Uncertainty principles compared for a quadratic-plus-quartic potential in three dimensions

(a) A particle in three dimensions has H = −∇² + V with V = 2r⁴ − r²/4 (ħ²/2m = 1). E₀ is its lowest energy with angular momentum ℓ = 1. Find which inequalities for the kinetic energy T bound E₀, and how well.
(b) As in (a), with V = 2r⁴ − 9r².

Bounds are rounded outwards (lower ones down, upper ones up). Gaps and percentages come from the rounded numbers as printed.

(a) Writing ψ = rYf(r), with Y a spherical harmonic, makes f a radial function in 5 dimensions, with ∇²f = f″ + 4f′/r and weight r⁴.

The radial field r^q has divergence (q + 4)r^(q − 1), so Cauchy–Schwarz gives 4T⟨r^(2q)⟩ ≥ (q + 4)²⟨r^(q − 1)⟩². The power means ⟨r^k⟩^(1/k) grow with k.

Hardy, q = −1. T ≥ (9/4)⟨1/r²⟩, so H ≥ U = 2r⁴ − r²/4 + 9/(4r²), and
  r²(U − 31/8) = 2r⁶ − r⁴/4 − 31r²/8 + 9/4 = (r² − 7/8)²(2r² + 23/32) + (81/32)(r² − 59/72)² ≥ 0
gives E₀ ≥ 31/8 = 3.875.

Coulomb, q = 0. With s = 1/⟨1/r⟩, T ≥ 4/s². But ⟨r²⟩ ≥ s² points the wrong way for −r²/4, so the minimum of 2s⁴ − s²/4 + 4/s², about 5.747, is not shown to be a bound.

Heisenberg, q = 1. With s = √⟨r²⟩, T ≥ 25/(4s²), while ⟨r⁴⟩ ≥ s⁴ and ⟨r²⟩ = s². So ⟨H⟩ ≥ F = 2s⁴ − s²/4 + 25/(4s²), and
  s²(F − 31/4) = 2s⁶ − s⁴/4 − 31s²/4 + 25/4 = (s² − 5/4)²(2s² + 3/4) + 4(s² − 9/8)² + 1/64 ≥ 0
gives E₀ ≥ 31/4 = 7.75.

Upper bound. The mean energy of any trial state is at least E₀. The state f = e^(−ar²/2) has ⟨rⁿ⁺²⟩/⟨rⁿ⟩ = (n + 5)/(2a), and kinetic energy 5a/2. So ⟨H⟩ = 5a/2 + 35/(2a²) − 5/(8a), which has a minimum near a = 2.38, and a = 5/2 gives E₀ ≤ 25/4 + 14/5 − 1/4 = 44/5 = 8.8.

A more flexible state does better. Take f = (1 + 4r²/3)φ with φ = e^(−5r²/3), so that f′/φ = −40r³/9 − 2r/3. Averaging over the normalized φ², ⟨rⁿ⁺²⟩/⟨rⁿ⟩ = 3(n + 5)/20, so ⟨r²⟩ = 3/4, ⟨r⁴⟩ = 63/80, ⟨r⁶⟩ = 1701/1600 and ⟨r⁸⟩ = 56133/32000. Then
  norm = ⟨16r⁴/9 + 8r²/3 + 1⟩ = 7/5 + 2 + 1 = 22/5
  kinetic = ⟨1600r⁶/81 + 160r⁴/27 + 4r²/9⟩ = 21 + 14/3 + 1/3 = 26
  potential = ⟨32r⁸/9 + 44r⁶/9 + 4r⁴/3 − r²/4⟩ = 6237/1000 + 2079/400 + 21/20 − 3/16 = 12297/1000
and E₀ ≤ (26 + 12297/1000)/(22/5) = 38297/4400 < 8.704.

So 7.750 ≤ E₀ ≤ 8.704, a gap of 11% of the height above the bottom of the well (8.70). Numerically (uncertified) E₀ ≈ 8.6894. On the same scale the lower bounds 3.875 and 7.750 miss it by 55% and 11%, and the upper bounds 8.800 and 8.704 by 1.3% and 0.17%.

(b) Hardy, q = −1. T ≥ (9/4)⟨1/r²⟩, so H ≥ U = 2r⁴ − 9r² + 9/(4r²), and
  r²(U + 55/6) = 2r⁶ − 9r⁴ + 55r²/6 + 9/4 = 2r²(r² − 7/3)² + (1/3)(r² − 31/12)² + 11/432 ≥ 0
gives E₀ ≥ −55/6 > −9.17.

Coulomb, q = 0. With s = 1/⟨1/r⟩, T ≥ 4/s². But ⟨r²⟩ ≥ s² points the wrong way for −9r², so the minimum of 2s⁴ − 9s² + 4/s², about −8.414, is not shown to be a bound.

Heisenberg, q = 1. With s = √⟨r²⟩, T ≥ 25/(4s²), while ⟨r⁴⟩ ≥ s⁴ and ⟨r²⟩ = s². So ⟨H⟩ ≥ F = 2s⁴ − 9s² + 25/(4s²), and
  s²(F + 15/2) = 2s⁶ − 9s⁴ + 15s²/2 + 25/4 = (s² − 5/2)²(2s² + 1) ≥ 0
gives E₀ ≥ −15/2 = −7.5.

Upper bound. Take f = φ = r² e^(−r²), so that f′/φ = 2/r − 2r. Averaging over the normalized φ², ⟨rⁿ⁺²⟩/⟨rⁿ⟩ = (n + 9)/4, so ⟨1/r²⟩ = 4/7, ⟨r²⟩ = 9/4 and ⟨r⁴⟩ = 99/16. Then
  kinetic = ⟨4r² − 8 + 4/r²⟩ = 9 − 8 + 16/7 = 23/7
  potential = ⟨2r⁴ − 9r²⟩ = 99/8 − 81/4 = −63/8
and E₀ ≤ 23/7 − 63/8 = −257/56 < −4.58.

So −7.50 ≤ E₀ ≤ −4.58, a gap of 55% of the height above the bottom of the well (5.33). Numerically (uncertified) E₀ ≈ −4.799. On the same scale the lower bounds −9.17 and −7.50 miss it by 82% and 51%, and the upper by 4.1%.